Temple's bound for H₇⁶⁺ as a piece of the simple cubic lattice

Nuclei 1–7, each of charge 1, are fixed at (0,1,0), (1,0,0), (1,1,0), (1,1,1), (1,1,2), (1,2,2) and (2,1,2), in units of 2.5. An electron in ℝ³, at distances r₁, …, r₇ from them, has H = −½Δ − 1/r₁ − … − 1/r₇ in atomic units. We enclose its ground energy E from a trial function's mean ⟨H⟩ and variance σ².

Bounds are rounded outwards (lower ones down, upper ones up), and gaps come from the printed numbers. Each basis's ⟨H⟩ and Eckart's numerator are rounded up, and ρ and Eckart's denominator down.

The point group C₂h makes the sites within {1,2,6,7} and {3,5} equivalent. The distances, which the sums use unrounded, are
site | to 1 | to 2 | to 3 | to 4 | to 5 | to 6 | to 7 | others' charge/distance, summed | ⟨H⟩ in its 1s orbital
1 | 0 | 3.54 | 2.5 | 3.54 | 5.59 | 6.12 | 7.07 | 1.45 | −1.94
3 | 2.5 | 2.5 | 0 | 2.5 | 5 | 5.59 | 5.59 | 1.76 | −2.23
4 | 3.54 | 3.54 | 2.5 | 0 | 2.5 | 3.54 | 3.54 | 1.93 | −2.41

The ground state has no node, so the group leaves it unchanged, and all trial functions below are invariant too. If ρ is at most the next level of that symmetry, then ⟨(H−E)(H−ρ)⟩ ≥ 0, so E ≥ ⟨H⟩ − σ²/(ρ − ⟨H⟩) once ⟨H⟩ < ρ. Birman–Schwinger with N Sturmian shells on each of the 7 sites and a bounded tail certifies these floors under the first three such levels:
N | lowest | second | third | time
2 | −4.53 | −4.50 | −4.49 | 20 ms
4 | −2.78 | −2.56 | −2.46 | 20 ms
6 | −2.55 | −2.20 | −1.99 | 60 ms
8 | −2.52 | −2.11 | −1.86 | 0.2 s
12 | −2.503 | −2.083 | −1.805 | 2.0 s
So take ρ = −2.09.

As a first trial function u, add up
e^(−0.5rᵢ²) + e^(−3rᵢ²) for i = 1,2,6,7;
5e^(−0.5rᵢ²) + 3e^(−3rᵢ²) for i = 3,5;
2e^(−0.1r₄²) + 10e^(−0.5r₄²) + 6e^(−3r₄²).
With T = −½Δ and V = T − H, normalized u has ⟨T⟩ = 0.451, ⟨V⟩ = 2.918, ‖Tu‖² = 0.769, 2⟨Tu,Vu⟩ = 3.865 and ⟨V²⟩ = 9.462. So ⟨H⟩ is in [−2.468, −2.467] and σ² = ‖Hu‖² − ⟨H⟩² ≈ 0.769 − 3.865 + 9.462 − 6.089, from unrounded integrals, is at most 0.278, which gives E ≥ −2.468 − 0.278/0.377 ≥ −3.21.

Now give each site Gaussians with exponents 0.025×2.5ʲ, j = 0–31 for s, 1–10 for p, 1–6 for d and 2–4 for f, and keep their combinations of that symmetry; the interval integrals take 11 s. Temple uses the Ritz vector, and Lehmann's bound is Temple's maximized over the basis, which grows in j or in angular momentum, whichever gives the smaller σ². The split is the percentage of σ² within 0.12 of a site, from 0.12 to 1.2, and beyond 1.2 (uncertified).
basis | size | ⟨H⟩ | σ² ≤ | split | Temple | Lehmann | its gap/(−E)
s, j≤3 | 12 | −2.436 | 0.352 | 38/52/10 | −3.46 | −3.33 | 36%
s, j≤6 | 21 | −2.482 | 0.237 | 79/16/5 | −3.09 | −2.98 | 20%
s, j≤10 | 33 | −2.484 | 0.0684 | 62/18/20 | −2.66 | −2.64 | 6.2%
s, j≤15 | 48 | −2.4843 | 0.0306 | 16/40/44 | −2.562 | −2.546 | 2.5%
sp, j≤15 | 98 | −2.4967 | 0.00772 | 55/16/29 | −2.516 | −2.515 | 0.73%
sp, j≤20 | 113 | −2.49679 | 0.00397 | 13/31/56 | −2.5066 | −2.5052 | 0.34%
spd, j≤20 | 179 | −2.49797 | 0.000503 | 86/7/7 | −2.4993 | −2.4992 | 0.049%
spd, j≤25 | 194 | −2.497976 | 0.000118 | 39/31/30 | −2.49827 | −2.49824 | 0.011%
spdf, j≤25 | 227 | −2.497983 | 6.59×10⁻⁵ | 68/15/17 | −2.49815 | −2.49813 | 0.0059%
spdf, j≤31 | 245 | −2.4979836 | 2.50×10⁻⁵ | 17/39/44 | −2.498045 | −2.498032 | 0.0019%
In the last row Temple's bound is 2.50×10⁻⁵/0.408 ≈ 6.1×10⁻⁵ under ⟨H⟩, and beats the Sturmian floor −2.503.

Raising the top exponent from 2.3×10⁶ to 2.2×10⁸ divides σ² by 4.3 and lifts Temple's bound by 0.0010, while the unrounded ⟨H⟩ moves by less than 10⁻⁹. A missing cusp costs variance in proportion to (charge × ψ)² at the site. The best ψ has |ψ| = 0.073 at {1,2,6,7}, |ψ| = 0.24 at {3,5} and |ψ| = 0.48 at {4}, which, counting every site, predicts shares of 6%, 31% and 63%; within 0.12 of the sites, the row spd, j≤20 has 6%, 31% and 63%.

Leaving out some of the 245 functions moves the two unrounded bounds as follows:
left out | ⟨H⟩ rises by | Lehmann falls by
j>10 | 6.4×10⁻⁶ | 0.091
exponents up to 0.0625 | 4.2×10⁻⁷ | 4.5×10⁻⁶
p | 0.00081 | 0.0082
d | 0.00091 | 0.0050
f | 7.0×10⁻⁶ | 0.00010
those on {1,2,6,7} | 0.0043 | 0.0040
those on {3,5} | 0.017 | 0.022
those on {4} | 0.033 | 0.019

The second level's floor from N = 4, −2.56, is under E itself and can't serve as ρ. With ρ = −2.2 from N = 6, Temple's last gap would be 8.4×10⁻⁵ in place of 6.1×10⁻⁵. Ignoring symmetry, ρ couldn't exceed the first excited level, about −2.309 (uncertified), which would widen the gap at least 2.1-fold. Lehmann's method with two levels under ρ = −1.81 gives E ≥ −2.498013. Its floor for the second level of this symmetry, with the second Ritz value, puts that level in [−2.073150, −2.073073], which is [0.42483, 0.42494] above E. By Eckart's inequality, at most (⟨H⟩ − E)/(ρ − E) ≤ 3.0×10⁻⁵/0.408 ≤ 7.4×10⁻⁵ of the last Ritz vector's squared norm lies outside the true state. Altogether −2.498013 ≤ E ≤ −2.4979836.